Intermediate Hamiltonians for an ion with a frozen exponential core

In the continuum in three dimensions, H = −½∇² + V(r) in atomic units, with V(r) = −2/r − 2(1/r + 1)e^(−2r). Bound the lowest level E with ℓ = 0 and with ℓ = 1, by splitting off a solvable Coulomb Hamiltonian H₀ and projecting the rest on N functions. Errors, in brackets, are relative to the binding energy.

Bounds are rounded outwards (lower ones down, upper ones up), and the Sturmians' κ and Z in the safe direction. Errors come from the printed numbers.

Write H = H₀ + W with W > 0. By Cauchy–Schwarz, W ≥ Σ|i⟩(B⁻¹)ᵢⱼ⟨j| for any N functions, where Bᵢⱼ = ⟨i|1/W|j⟩. Bazley takes H₀'s lowest eigenstates, so the levels are bounded below by those of an N×N matrix, but capped at the first level of H₀ that is left out. Ritz's upper bound uses ⟨i|W|j⟩ in place of B⁻¹. Integrals and eigenvalues are enclosed in interval arithmetic, and errors are measured from the middle of a validated node count's interval. The tables give that matrix's lowest eigenvalue, the cap, and the resulting bounds.

For ℓ = 0, −6.1462152 < E < −6.1462151, and the next level is between −0.85178 and −0.85177. The base potential −4/r leaves W = 2/r + (−2/r − 2)e^(−2r). H₀'s levels begin −8, −2 and −8/9, and its first two reduced radial functions are r e^(−4r) and (1 − 2r)r e^(−2r). In the first, ⟨1/W⟩ ≈ 0.541661, whose inverse 1.84617 replaces ⟨W⟩ = 1.856. For N = 2, with normalized functions, B ≈ [[0.5416608, −0.03197855], [−0.03197855, 0.8790457]] and B⁻¹ ≈ [[1.85015, 0.0673060], [0.0673060, 1.14005]].
N | matrix's lowest | cap | lower | Ritz | lower, next level
1 | −6.15383 | −2 | −6.1539 (0.13%) | −6.1440 (0.036%) | −2.00 (135%)
2 | −6.15071 | −8/9 | −6.1508 (0.075%) | −6.14535 (0.014%) | −0.889 (4.4%)
3 | −6.15011 | −0.5 | −6.1502 (0.065%) | −6.14555 (0.011%) | −0.8605 (1.0%)
4 | −6.14989 | −0.32 | −6.1499 (0.060%) | −6.14561 (0.0098%) | −0.8594 (0.90%)
6 | −6.14971 | −8/49 | −6.1498 (0.058%) | −6.14566 (0.0090%) | −0.8586 (0.80%)

Bound Coulomb states are not complete, but the Sturmians Sₙ, which are r e^(−κr) times Laguerre polynomials orthonormal in the weight 1/r, are. With a base −Z/r, they make H₀ + ½κ² diagonal, with entries κ(n + 1) − Z for n = 0, 1, …. Projecting W on Sₙ/r then proves E ≥ −½κ² if that diagonal plus B⁻¹ is positive, and no omitted entry is negative. Any Z ≥ 4 keeps W positive, and Z is taken about as large as the omitted entries allow. The Ritz column uses its own κ, at which −½κ² is its result. For N = 1, κ = 3.5071 and Z = 7 give the entries −3.4929 and 0.0142, and B⁻¹ ≈ 3.492938 lifts the first to 0.000038. For N = 2, κ = 3.506069 and Z = 10.5 give the entries −6.993931, −3.487862 and 0.018207. Then B ≈ [[0.14272709, 0.0061854901], [0.0061854901, 0.13607865]], and the sum [[0.0262767, −0.319105], [−0.319105, 3.87533]] has determinant 2.9×10⁻⁶.
N | κ | Z | lower | Sturmian Ritz | time
1 | 3.5071 | 7 | −6.1499 (0.060%) | −6.03 (1.9%) | 70 ms
2 | 3.506069 | 10.5 | −6.146260 (0.00073%) | −6.1427 (0.057%) | 0.2 s
From below, two Sturmians beat the best result with six bound states.

For ℓ = 1, −0.73411078 < E < −0.73411077, and the next level is between −0.27185 and −0.27184. With the base −4/r, H₀'s levels begin −2, −8/9 and −0.5, and its first two reduced radial functions are r²e^(−2r) and (1 − 2r/3)r²e^(−4r/3). In the first, ⟨1/W⟩ ≈ 0.787325, whose inverse 1.27012 replaces ⟨W⟩ = 326/243 ≈ 1.34156. For N = 2, with normalized functions, B ≈ [[0.787325, −0.172301], [−0.172301, 1.60292]] and B⁻¹ ≈ [[1.30072, 0.139817], [0.139817, 0.638891]].
N | matrix's lowest | cap | lower | Ritz | lower, next level
1 | −0.72988 | −8/9 | −0.889 (21%) | −0.658 (10%) | −0.889 (227%)
2 | −0.73924 | −0.5 | −0.7393 (0.71%) | −0.7278 (0.86%) | −0.500 (84%)
3 | −0.738704 | −0.32 | −0.7388 (0.64%) | −0.7301 (0.55%) | −0.320 (18%)
4 | −0.738401 | −2/9 | −0.7385 (0.60%) | −0.7308 (0.45%) | −0.2732 (0.50%)
6 | −0.73812 | −1/8 | −0.7382 (0.56%) | −0.7314 (0.37%) | −0.2732 (0.50%)
The cap sets the lower bound on E at N = 1.

With Sturmians, the entries are κ(n + 2) − Z. For N = 1, κ = 1.34 and Z = 4 give the entries −1.32 and 0.02, and B⁻¹ ≈ 1.48797 lifts the first to 0.17. For N = 2, κ = 1.2159 and Z = 4.86 give the entries −2.4282, −1.2123 and 0.0036. Then B ≈ [[0.4059739, 0.04912660], [0.04912660, 0.4116755]], and the sum [[0.0711036, −0.298250], [−0.298250, 1.25239]] has determinant 0.000096.
N | κ | Z | lower | Sturmian Ritz | time
1 | 1.34 | 4 | −0.898 (22%) | −0.672 (8.5%) | 0.1 s
2 | 1.2159 | 4.86 | −0.7393 (0.71%) | −0.714 (2.7%) | 0.2 s
3 | 1.21249 | 6 | −0.73507 (0.13%) | −0.7281 (0.82%) | 0.4 s
4 | 1.21185 | 7.2 | −0.73430 (0.026%) | −0.7324 (0.23%) | 0.5 s
6 | 1.2117076 | 9.6 | −0.7341177 (0.00094%) | −0.73400 (0.015%) | 0.8 s
From below, three Sturmians beat the best result with six bound states.